A lower bound from overlapping impurity models for an 11-site piece of the triangular lattice in the attractive Hubbard model

The sites, with one orbital each, lie on a triangular grid:

   1
 2   3       4
   5   6   7   8
     9  10
  11

The 17 nearest-neighbour bonds are 1–2–3, 5–6–7–8, 9–10, 1–3, 2–5, 3–5, 3–6, 4–7, 4–8, 5–9, 6–9, 6–10, 7–10 and 9–11. The Hamiltonian is H = −t Σ hᵢⱼ + U Σ nᵢ↑nᵢ↓, where hᵢⱼ = Σσ (c†ᵢσ cⱼσ + h.c.) hops along a bond. Here t = 1 and U = −3, so energies are in units of t.

We bound E₀, the lowest energy of this finite lattice model with nine electrons, by writing H as small impurity models plus free electrons.

Bounds are rounded outwards (lower ones down, upper ones up). Gaps and their percentages come from the printed numbers.

The one-electron levels are −3.603, −2.336, −1.629, −0.464, −0.085, 0.629, 1 (twice), 1.455, 1.882 and 2.151, so nine free electrons leave an open shell, with one in the orbital at −0.085. The best determinant found gives −22.056 and a Lanczos vector of spin 1/2 over 152,460 determinants gives E₀ ≤ −23.052. The difference, 0.996, serves as the correlation energy.

Let P be the spin-summed density matrix of free electrons at a temperature τ. For τ = 0.5, the best of seven tried for single sites, the chemical potential is −0.14 and the occupations, each rounded from its full value, are over 1.99, 1.98, 1.90, 1.31, 0.95, 0.35, 0.19 (×2), 0.08, 0.03 and 0.02. In P, site i is tied to just one other orbital, its bath fᵢ ∝ Σ Pᵢⱼcⱼ over j ≠ i. Since −3n↑n↓ = −1.5(n − 1)² − 1.5(n − 1), we take from H, for each site, the two-orbital piece −1.5(nᵢ − 1)² − vΣσ(c†ᵢσfᵢσ + h.c.) + a(nᵢ − 1) + b(Σσ f†ᵢσfᵢσ − 1), with fᵢ normalized. What remains has no interaction, and the lowest energies of all the parts add up to a lower bound, although the fᵢ overlap. A piece's lowest energy is taken over all electron numbers. Below, fᵢ is row i of 100P, rounded and without its smallest entries, for the first of the equivalent sites; v, a and b are tuned; and the slack is the piece's mean in the symmetry-averaged trial state less its bound.

sites | fᵢ ∝ | v | a | b | energy ≥ | slack
1 | 52c₂ + 46c₃ − 13c₉ − 8c₆ − 5c₅ + 3c₁₁ | 0.37 | 0.11 | 0.1 | −1.8039 | 0.249
2 | 52c₁ + 48c₃ + 36c₅ − 13c₁₀ − 6c₇ − 6c₉ + 4c₄ − 4c₆ + 4c₈ | 0.68 | −0.1 | −0.29 | −2.3353 | 0.103
3 | 48c₂ + 46c₁ + 40c₅ + 31c₆ − 10c₁₁ − 8c₁₀ − 6c₉ | 0.75 | −0.06 | −0.29 | −2.4669 | 0.113
4, 8 | 62c₈ + 49c₇ − 8c₉ − 7c₁₀ − 5c₆ + 4c₂ + 3c₁₁ | 0.56 | 0.16 | 0.08 | −2.1062 | 0.084
5 | 40c₃ + 37c₆ + 36c₂ + 36c₉ − 10c₇ − 7c₁₀ − 5c₁ | 0.43 | 0.22 | 0.17 | −1.8964 | 0.312
6 | 46c₁₀ + 37c₅ + 36c₉ + 35c₇ + 31c₃ − 8c₁ − 8c₁₁ − 5c₄ − 5c₈ − 4c₂ | 0.61 | 0.29 | 0.14 | −2.2065 | 0.125
7 | 49c₄ + 49c₈ + 43c₁₀ + 35c₆ − 11c₁₁ − 10c₅ − 6c₂ − 3c₉ | 0.86 | 0.05 | −0.13 | −2.6463 | 0.130
9 | 57c₁₁ + 37c₁₀ + 36c₅ + 36c₆ − 13c₁ − 8c₄ − 8c₈ − 6c₂ − 6c₃ − 3c₇ | 0.61 | 0.03 | −0.04 | −2.1876 | 0.117
10 | 46c₆ + 43c₇ + 37c₉ − 13c₂ − 8c₃ − 7c₄ − 7c₅ − 7c₈ | 0.38 | 0.17 | 0.14 | −1.8202 | 0.244
11 | 57c₉ − 11c₇ − 10c₃ − 8c₆ + 3c₁ + 3c₄ + 3c₈ | 0.29 | 0.06 | 0.09 | −1.7021 | 0.098

The 11 pieces add up to at least −23.2776. H's one-body matrix less theirs has eigenvalues e = −2.121, −0.562, −0.151, −0.080, −0.076, −0.075, −0.073, 0.038, 0.369, 0.672 and 0.919, and the remainder is Σ e(n − 1) over those orbitals, plus (U/2)(9 − 11) = 3. With 9 electrons Σ e(n − 1) is at least −4.764, so E₀ ≥ 3 − 4.764 − 23.2776 = −25.0416. The 11 pieces' slacks add up to 1.659, which is 83% of the 1.9896 between this and the upper bound.

With P unrounded, τ sets how far the baths reach. A piece can also be a bond with its baths (orthogonalized to it and each other), any one-body terms and tuned shares of U. Each bound is found and verified in about 0.2 s for sites and 1.8 s for bonds, and gaps are shares of the correlation energy.

τ | neighbours' share of Σ Pᵢⱼ², i ≠ j | E₀ ≥ from 11 sites | gap | E₀ ≥ from 17 bonds | gap
0.1 | 90% | −25.368 | 233% | −24.285 | 124%
0.2 | 91% | −25.249 | 221% | −24.239 | 119%
0.3 | 93% | −25.129 | 209% | −24.235 | 119%
0.5 | 96% | −25.019 | 197% | −24.228 | 118%
0.7 | 98% | −25.044 | 200% | −24.202 | 115%
1 | 99% | −25.115 | 207% | −24.171 | 112%
2 | 99.9% | −25.288 | 224% | −24.189 | 114%

Without baths, the bounds and gaps are −29.651 (663%) for sites, −27.533 (450%) for bonds, −26.052 (301%) for triples and −25.104 (206%) for connected sets of four. At best, −24.171 ≤ E₀ ≤ −23.052. At other U, the best of those temperatures give:

U | best determinant | E₀ ≤ | τ | E₀ ≥ from sites | gap | τ | E₀ ≥ from bonds | gap
−0.5 | −17.0733 | −17.1076 | 0.2 | −17.4023 | 859% | 0.2 | −17.2608 | 447%
−1 | −18.012 | −18.145 | 0.2 | −18.727 | 438% | 0.2 | −18.479 | 251%
−2 | −19.971 | −20.455 | 0.3 | −21.746 | 267% | 0.2 | −21.192 | 152%
−4 | −24.403 | −25.899 | 0.7 | −28.429 | 169% | 2 | −27.338 | 96%
−8 | −37.223 | −39.079 | 2 | −43.216 | 223% | 2 | −41.818 | 148%